26 spin-polarized electrons on Haldane's sphere at 2l = 38 with V₁, V₃ and V₅ repulsion

N = 26 spin-polarized electrons share the 39 orbitals of one Landau level on a sphere, a finite shell with l = 19. That is one flux quantum below the value 2l = (3/2) N of the conjugate Laughlin ν = 2/3 state. With n_m the number of pairs of angular momentum 2l − m (m odd), and Haldane's pseudopotentials V_m as coefficients,
H = n₁ + 0.5 n₃ + 0.25 n₅.
Bound the ground-state energy E.

Bounds are rounded outwards (lower ones down, upper ones up), and the certificate's constant down. Gaps come from the printed numbers.

The 19 numbers n_m ≥ 0 sum to 325. Spread evenly over the pair states they give 55.81, the mean energy of all 8.1×10⁹ states. The occupations 111000001111111111111100000001111111110 of the L_z orbitals give E ≤ 51.44. An unrestricted determinant (1 s) gives E ≤ 51.03. Gaps to the best upper bound are given as shares of the 4.78 gained below that mean.

Minimizing ⟨H⟩ over mean n_m, under conditions that every state obeys, bounds E from below. The rank-k density multipole has the square G_k = 26 + 2 Σ R_k(m) n_m ≥ 0, where the 6j symbol in R_k(m) = 39(−1)^m{19 19 38−m; 19 19 k} makes it a polynomial in x = (38 − m)(39 − m)/760 − 1: R₁ = x, R₂ = (2280 x² + 3 x − 760)/1517. The 13 holes form h_m = n_m − (1/3) w_m ≥ 0 pairs in a channel of w_m states, so n₁ ≥ 25, n₃ ≥ 71/3, n₅ ≥ 67/3 and so on.
The G_k with k ≤ 2 leave the bound at the trivial 0.
With G₁, …, G₃ alone, the minimum 35.97 has n₁ ≈ 35.97, n₇ ≈ 152.26, n₂₁ ≈ 40.47 and n₂₃ ≈ 96.29, where R₃ ≈ 0.271, −0.391, 0.366, 0.228 and G₁ = G₂ = G₃ = 0. Dually, with rounded multipliers, every V_m ≥ 0.1655 + 0.5086 R₁ + 0.5341 R₂ + 0.3283 R₃, and Σ R_k n_m ≥ −13, so E ≥ 325·0.1655 − 13·1.3710 ≥ 35.96.
With G₁, …, G₄ alone, the minimum 39.96 has n₁ ≈ 39.97, n₇ ≈ 137.55, n₁₉ ≈ 82.67, n₂₁ ≈ 42.53 and n₃₇ ≈ 22.28, where R₄ ≈ −0.031, 0.055, −0.287, −0.407, 0.974 and G₁ = G₂ = G₃ = G₄ = 0. Dually, again with rounded multipliers, every V_m ≥ 0.1826 + 0.4785 R₁ + 0.5406 R₂ + 0.3587 R₃ + 0.1143 R₄, so E ≥ 325·0.1826 − 13·1.4921 ≥ 39.94.
With G₁, …, G₈ alone, the minimum 43.87 has n₁ ≈ 30.80, n₃ ≈ 26.16, n₇ ≈ 98.12, n₁₃ ≈ 29.58, n₁₅ ≈ 51.39, n₂₃ ≈ 19.31, n₂₅ ≈ 61.97 and n₃₇ ≈ 7.67, where R₈ ≈ −0.434, 0.338, −0.276, 0.122, −0.180, 0.324, 0.178, 0.905 and G₁ = G₂ = G₃ = G₄ = G₆ = G₇ = G₈ = 0.
With G₁, …, G₁₀ alone, the minimum 44.68 has n₁ ≈ 28.26, n₃ ≈ 32.85, n₇ ≈ 88.25, n₁₃ ≈ 66.47, n₁₅ ≈ 4.84, n₂₁ ≈ 42.38, n₂₃ ≈ 29.26, n₂₉ ≈ 22.08 and n₃₁ ≈ 10.61, where R₉ ≈ −0.363, 0.272, −0.019, −0.251, −0.163, 0.084, −0.221, 0.273, 0.414 and G₁ = G₂ = G₃ = G₄ = G₆ = G₇ = G₈ = G₉ = 0.
Each row gives the bound, and the multipole that its minimum violates most, both from unrounded n_m.
conditions | E ≥ | gap | worst multipole | time
G_k, k ≤ 2 | 0.00 | 1068% | G₃ = −308 | 1 ms
G_k, k ≤ 3 | 35.97 | 315% | G₇ = −133 | 2 ms
G_k, k ≤ 4 | 39.96 | 232% | G₇ = −169 | 3 ms
G_k, k ≤ 5 | 39.96 | 232% | G₇ = −169 | 3 ms
G_k, k ≤ 6 | 39.96 | 232% | G₇ = −169 | 4 ms
G_k, k ≤ 8 | 43.87 | 150% | G₉ = −78 | 6 ms
G_k, k ≤ 10 | 44.68 | 133% | G₁₃ = −96 | 8 ms
G_k, k ≤ 12 | 44.69 | 133% | G₁₃ = −109 | 10 ms
G_k, k ≤ 16 | 46.95 | 85% | G₂₄ = −28 | 40 ms
G_k, k ≤ 20 | 46.96 | 85% | G₂₄ = −31 | 60 ms
G_k, k ≤ 28 | 47.09 | 82% | G₃₆ = −10 | 80 ms
G_k, k ≤ 38 | 47.32 | 78% | all ≥ 0 | 0.2 s
all G_k, holes | 47.75 | 69% | all ≥ 0 | 0.3 s

A rounded certificate for the full linear program subtracts
0.25434 G₁ + 0.24897 G₂ + 0.15002 G₃ + 0.02631 G₄ + 0.00671 G₇ + 0.00409 G₁₂ + 0.01412 G₁₃ + 0.04266 G₂₀ + 0.03971 G₂₁ + 0.03394 G₂₂ + 0.03889 h₅ + 0.007 h₁₁ + 0.04191 h₁₃ + 0.0341 h₂₉ + 0.03068 h₃₁ + 0.01785 h₃₃ + 0.08588 h₃₅ + 0.04985 h₃₇
from H, leaving the constant −18.94822 and pair energies ≥ 0.20522. So E ≥ 325·0.20522 − 18.94822 ≥ 47.74. The best trial state's excess of 3.29 over that sits, by unrounded values, in G₃ (16%), G₂ (15%), h₅ (11%), G₂₀ (10%), G₂₁ (9%) and G₂₂ (8%), with the other 31% in smaller terms. The unrounded certificate, which isn't printed, proves the stronger 47.75.

For cubic O, O†O + OO† has no three-body part, so it constrains the n_m too. Its positivity for O = a†a†a† (T1: 53 blocks up to 7×7, 0.2 s) leaves the bound as it is. Adding O = a†a†a (T2: 57 blocks up to 19×19, 0.3 s) gives 49.54 (gap 31%). In all, 49.54 ≤ E ≤ 51.03, with the lower bound from the run with T2, whose own certificate isn't printed.

The mean n_m for m ≤ 19 at each optimum, and the structure factor from all the unrounded n_m (uncertified):
m | x | spread evenly | linear program | + T1, T2 | best trial
1 | 0.85 | 32.89 | 28.23 | 27.80 | 27.93
3 | 0.66 | 31.14 | 27.87 | 30.29 | 30.50
5 | 0.48 | 29.39 | 22.33 | 26.39 | 31.40
7 | 0.31 | 27.63 | 49.96 | 37.07 | 29.69
9 | 0.14 | 25.88 | 25.67 | 27.36 | 26.81
11 | −0.01 | 24.12 | 18.33 | 23.55 | 23.96
13 | −0.14 | 22.37 | 17.00 | 19.46 | 21.69
15 | −0.27 | 20.61 | 23.73 | 19.09 | 19.99
17 | −0.39 | 18.86 | 14.62 | 18.75 | 18.58
19 | −0.50 | 17.11 | 14.33 | 16.71 | 17.15
G_k/26 for k = 1, …, 12, linear program: 0, 0, 0, 0, 1.65, 0.41, 0, 0.07, 0.20, 1.33, 0.76, 0.
+ T1, T2: 0.004, 0.02, 0.07, 0.21, 1.04, 0.41, 0.26, 0.32, 0.55, 0.73, 0.47, 0.30.
Best trial: 0.03, 0.07, 0.14, 0.22, 0.72, 0.47, 0.52, 0.43, 0.45, 0.45, 0.42, 0.42.

Adding ⟨H⟩ ≤ 51.03 and extremizing each quantity proves that every ground state has 25.00 ≤ ⟨n₁⟩ ≤ 32.67, 23.66 ≤ ⟨n₃⟩ ≤ 40.27, 0.88 ≤ ⟨G₅⟩ ≤ 35.43 and G₁ ≤ 6.11. As L(L + 1) = 380 G₁, its angular momentum is L ≤ 47, out of a possible 169.